A waveguide of width 4 with one bulge

x | 0 | 1 | 3 | 5 | 9 | 13 | 19 | 22 | 26
ceiling | 4 | 3 | 2 | 3 | 5 | 7 | 9 | 8 | 6
floor | 0 | −1 | 0 | 1 | 2 | 1 | 1 | 1 | 2

Two hard walls run straight between these heights, and level beyond them. Bound the eigenvalues λₙ of −∇² below the continuum.

Bounds are rounded outwards (lower ones down, upper ones up), and all levels with the potential V are rounded down. Gaps and percentages come from the printed numbers.

The continuum's edge is π²/16 = 0.6168503. A cross-section of width w costs at least V = π²/w², so the lowest level of −f″ + Vf is a lower bound. Trial states f(x) times the local transverse ground state instead see W = V + (π²(a² + ab + b²)/3 + (a − b)²/4)/w², where a and b are the floor's and ceiling's slopes. So every level of −f″ + Wf is an upper bound (Born–Huang).

x | w | a, b | Ww²
0 to 1 | 4 | −1, −1 | 2π² = 19.74
1 to 3 | 4 to 2 | 1/2, −1/2 | 13π²/12 + 1/4 = 10.94
3 to 5 | 2 | 1/2, 1/2 | 5π²/4 = 12.34
5 to 9 | 2 to 3 | 1/4, 1/2 | 55π²/48 + 1/64 = 11.32
9 to 13 | 3 to 6 | −1/4, 1/2 | 17π²/16 + 9/64 = 10.63
13 to 19 | 6 to 8 | 0, 1/3 | 28π²/27 + 1/36 = 10.26
19 to 22 | 8 to 7 | 0, −1/3 | 28π²/27 + 1/36 = 10.26
22 to 26 | 7 to 4 | 1/4, −1/2 | 17π²/16 + 9/64 = 10.63

At the energy edge − κ², the solution that decays on the left starts with f′/f = κ. By Sturm, a level lies lower exactly if f has a node or ends with f′/f < −κ. In unit steps, integrate with each step's least V at κ = 0.64, and with its largest W at κ = 0.6. The integration carries unrounded values.

to x | w there | least V | f′/f | largest W | f′/f
1 | 4 | 0.617 | 0.640 | 1.234 | 0.924
2 | 3 | 0.617 | 0.640 | 1.216 | 0.971
3 | 2 | 1.097 | 0.890 | 2.736 | 1.543
4 | 2 | 2.467 | 1.466 | 3.084 | 1.676
5 | 2 | 2.467 | 1.501 | 3.084 | 1.681
6 | 9/4 | 1.950 | 1.332 | 2.831 | 1.607
7 | 5/2 | 1.579 | 1.186 | 2.237 | 1.418
8 | 11/4 | 1.305 | 1.064 | 1.812 | 1.260
9 | 3 | 1.097 | 0.960 | 1.497 | 1.129
10 | 15/4 | 0.702 | 0.759 | 1.181 | 0.984
11 | 9/2 | 0.487 | 0.599 | 0.756 | 0.765
12 | 21/4 | 0.358 | 0.473 | 0.525 | 0.594
13 | 6 | 0.274 | 0.368 | 0.386 | 0.457
14 | 19/3 | 0.246 | 0.298 | 0.285 | 0.334
15 | 20/3 | 0.222 | 0.241 | 0.256 | 0.250
16 | 7 | 0.201 | 0.190 | 0.231 | 0.178
17 | 22/3 | 0.184 | 0.139 | 0.209 | 0.110
18 | 23/3 | 0.168 | 0.087 | 0.191 | 0.038
19 | 8 | 0.154 | 0.030 | 0.175 | −0.044
20 | 23/3 | 0.154 | −0.023 | 0.175 | −0.135
21 | 22/3 | 0.168 | −0.064 | 0.191 | −0.235
22 | 7 | 0.184 | −0.094 | 0.209 | −0.372
23 | 25/4 | 0.201 | −0.111 | 0.272 | −0.567
24 | 11/2 | 0.253 | −0.074 | 0.351 | −1.056
25 | 19/4 | 0.326 | 0.044 | 0.471 | −65.3
26 | 4 | 0.437 | 0.248 | 0.664 | node

The first ends above −0.64 with no node, so no level is below 0.2072. The second has a node, so λ₁ ≤ 0.2569. These and finer steps give these levels, where with V only the first is a bound:

step | levels with V | with W
1 | 0.2205, 0.3537, 0.5071 | 0.2529, 0.4144, 0.5936
1/4 | 0.2282, 0.3692, 0.5300 | 0.2429, 0.3949, 0.5654
1/32 | 0.2306, 0.3740, 0.5372 | 0.2403, 0.3896, 0.5577

Cutting off a lead 1.5 widths down with a Robin wall of coefficient κ leaves a tail that costs at least its threshold minus κ². So λₙ is at least the smaller of that and the cut region's n-th level, which finite elements bound by Lehmann–Goerisch. The same functions, with tails that decay at the rate κ, give upper bounds. Binding is the edge minus the upper bound.

n | κ | lower | upper | binding/edge | gap/binding
1 | 0.6157 | 0.237641 | 0.237642 | 61.5% | 0.00026%
2 | 0.4799 | 0.386440 | 0.386441 | 37.4% | 0.00043%
3 | 0.2612 | 0.548564 | 0.548566 | 11.1% | 0.0029%

Neumann cuts at x = 0 and 26 leave level 4 at or above 0.7255, so exactly three levels lie below the edge. Of the binding energies of the first three, in steps of 1/32, V gives 102%, 105% and 117%, and W gives 99%, 99% and 87%.